Grand potential of free fermions on the square lattice with third neighbours at T = 1

The infinite square lattice with third neighbours has a site at each integer (r₁,r₂). Bonds join sites that differ by (1,0), (0,1), (2,0) or (0,2). Spinless fermions hop with the one-particle matrix h, whose elements are −1 on every bond, with site energies −1 measured from the chemical potential. With Boltzmann's constant 1, bound W = −1/2 − T ln 2 − Ω, where Ω is the grand potential per site.

Bounds are rounded outwards (lower ones down, upper ones up), and the gaps between them come from the printed numbers.

Over h's eigenvalues ε, Ω = ⟨ε⟩/2 − T⟨ln 2cosh(ε/2T)⟩. So W is the mean of g(x) = ln cosh((1/2)√x) over the spectrum of x = h². As a sum of T ln(1 + x/ν²) over Matsubara frequencies ν, g has derivatives of alternating sign. The largest absolute row sum of h is 9, so x ≤ 81.

Summing the squares in a row of hᵏ gives the diagonal of h²ᵏ.
h²: 9×1² = 9; h⁴: 9² + 4×4² + 4×3² + 20×2² + 4×1² = 265; h⁶: 37² + 4×30² + 4×27² + 4×18² + 8×15² + 4×12² + 4×10² + 20×6² + 20×3² + 4×1² = 12861.

For k = 0, 1, …, the moments mₖ = ⟨xᵏ⟩ begin 1, 9, 265, 12861, 760649, 49049569, 3312742621, 230385994645. The means of (81 − x)xᵏ begin 72, 464, 8604, 281092, 12563000, 660272468.

A Gauss, Radau or Lobatto rule replaces the spectrum by a few weighted nodes with the same moments up to order K, fixing none, one or both ends of x's range as nodes. The others are the roots of a polynomial that is orthogonal under the weight which vanishes at those ends. The rule integrates a Hermite interpolant of g, whose remainder has one sign, so rules with a node at 0 give lower bounds and the others upper bounds.
K = 1: Lobatto gives (8/9) g(0) + (1/9) g(81), so W ≥ 0.422.
   Gauss gives g(9), so W ≤ 0.856.
K = 2: Radau gives (184/265) g(0) + (81/265) g(265/9), so W ≥ 0.618.
   Radau gives (648/671) g(58/9) + (23/671) g(81) ≈ 0.6298 + 0.1305, so W ≤ 0.761.
K = 3: Lobatto gives 0.5800 g(0) + 0.4006 g(2151/116) + 0.01939 g(81) ≈ 0 + 0.590 + 0.074, so W ≥ 0.664.
   Gauss, from the roots of 46x² − 2619x + 11381, gives 0.9102 g(4.740) + 0.08977 g(52.19) ≈ 0.458 + 0.262, so W ≤ 0.720.
K = 4: Radau, from the roots of 11381x² − 859419x + 9041666, gives 0.4781 g(0) + 0.474009 g(12.6347) + 0.04789 g(62.88) ≈ 0 + 0.5272 + 0.1567, so W ≥ 0.683.
   Radau, from the roots of 25262x² − 1015398x + 3524867, gives 0.8583 g(3.838) + 0.12927 g(36.357) + 0.01242 g(81) ≈ 0.3590 + 0.3004 + 0.0473, so W ≤ 0.707.
K = 5: Lobatto, from the roots of x² − 60.48x + 515.6, gives 0.4230 g(0) + 0.50645 g(10.27) + 0.062173 g(50.21) + 0.0083627 g(81) ≈ 0 + 0.4806 + 0.1772 + 0.0318, so W ≥ 0.6896.
   Gauss, from the roots of 1080715x³ − 102627871x² + 2055306919x − 5200452071, gives 0.7804 g(2.952) + 0.1870 g(23.95) + 0.03258 g(68.06) ≈ 0.2583 + 0.3294 + 0.1118, so W ≤ 0.6995.

Gaps are relative to the last row's midpoint, W ≈ 0.695, and some odd K are skipped.
K | W ≥ | W ≤ | gap/W
6 | 0.6925 | 0.6969 | 0.63%
7 | 0.6936 | 0.6956 | 0.29%
8 | 0.69419 | 0.69508 | 0.13%
10 | 0.69452 | 0.69472 | 0.029%
12 | 0.694602 | 0.694644 | 0.0060%
14 | 0.6946192 | 0.6946282 | 0.0013%
16 | 0.6946224 | 0.6946245 | 0.00030%
18 | 0.69462324 | 0.69462371 | 6.8×10⁻⁵%
These rules and 20 exact moments took 0.2 s. The high-temperature series begins with about 1.125 − 1.380 + 4.466 − 20.04 ≈ −15.83, with growing terms. Over a range of T, K = 8 gives:
T | W ≥ | W ≤
4 | 0.263117 | 0.263118
2 | 0.459282 | 0.459287
1 | 0.69419 | 0.69508
1/2 | 0.892 | 0.908
1/4 | 1.011 | 1.060

The derivatives of ½√x tanh(√x/2T) and of √x alternate too. At K = 18, the first gives the energy −1.5290188 ≤ ⟨H − μN⟩ ≤ −1.5290126 per site, hence for the entropy s = (⟨H − μN⟩ − Ω)/T, 0.3587516 ≤ s ≤ 0.3587583. The second gives −1.708 ≤ Ω ≤ −1.680 at T = 0.